An electron outside a charged metal sphere

The sphere has radius a = 60 and charge 1, and the electron has ℓ = 8. At height z, with the centrifugal term included, v = 0.25/z − 0.25/(z + 120) − 66/(z + 60)² + 1/(z + 60). In atomic units H = −½ d²/dz² + V on the continuum z > 0, with a hard wall at 0 and V = −v. Enclose E, the lowest level.

Bounds are rounded outwards (lower ones down, upper ones up). Gaps and percentages come from the printed numbers.

Near 0, v ≈ 0.25/z − 0.00375, and far out v ≈ 1/(z + 60) − 36/(z + 60)² + 108000/(z + 60)⁴.

The positive function ψ = z (z + 33)^(−1.221) exp(−0.213z) has
  Hψ/ψ = V − 0.0226845 + 0.25/z − 0.297073/(z + 33) − 1.3559205/(z + 33)².
Interval arithmetic shows that this exceeds −0.0294 everywhere, so by Barta's theorem E does too.
Some values, each from the unrounded v:
z | z·v | V | Hψ/ψ
0.2 | 0.249 | −1.25 | −0.0292
0.6 | 0.248 | −0.413 | −0.0292
2 | 0.244 | −0.122 | −0.0292
3 | 0.242 | −0.0805 | −0.0292
5 | 0.239 | −0.0478 | −0.0292
6 | 0.238 | −0.0397 | −0.0292
9 | 0.238 | −0.0265 | −0.0292
20 | 0.258 | −0.0129 | −0.0292
30 | 0.289 | −0.00963 | −0.0290

Temple's E ≥ ⟨H⟩ − variance/(ρ − ⟨H⟩) needs a floor ρ under all but one level. Counting nodes in a staircase below V gives ρ = −0.0088. The trial φ = z exp(−0.25z) has Hφ = z (−0.03125)exp(−0.25z) + (V + 0.25/z)φ, so ⟨H⟩ ≈ 0.031250 − 0.060437 = −0.029187, the first term being kinetic, with variance 6.19e-7. Subtracting 6.19e-7/0.0204 gives E ≥ −0.02922.

Lehmann's and Ritz's bounds from z (1 + (α − 0.25)z)exp(−αz), with a geometric sequence of α chosen afresh in each row. The moments (uncertified) are Ritz's, and the variance is that of the mixture with the highest Temple bound. Gaps are relative to the binding at the best upper bound.
functions | first α | ratio | ⟨z⟩ | ⟨v⟩ | variance | lower | upper | gap/binding | seconds, given the α
1 | 0.25 | – | 6.00 | 0.0604 | 6.2e-7 | −0.029217 | −0.029186 | 0.0011 | 0.01
2 | 0.24 | 1.2 | 6.17 | 0.0590 | 2.0e-8 | −0.02920528 | −0.02920478 | 1.7e-5 | 0.02
3 | 0.2 | 1.2 | 6.18 | 0.0591 | 8.8e-10 | −0.0292051412 | −0.0292051338 | 2.5e-7 | 0.02

So −0.0292051412 ≤ E ≤ −0.0292051338. Half of the variance comes from z < 9.0 with one function, and from z < 25 with 3. Relative to the binding energy, the earlier lower bound falls short of the best upper one by 0.67% (Barta). The state is bound by about 795 meV, 0.33 nm above the wall on average.

Varying a:
a | lower | upper
21 | −0.006414 | −0.006413
42 | −0.024430 | −0.024429
60 | −0.029206 | −0.029205
84 | −0.031273 | −0.031272
168 | −0.032301 | −0.032300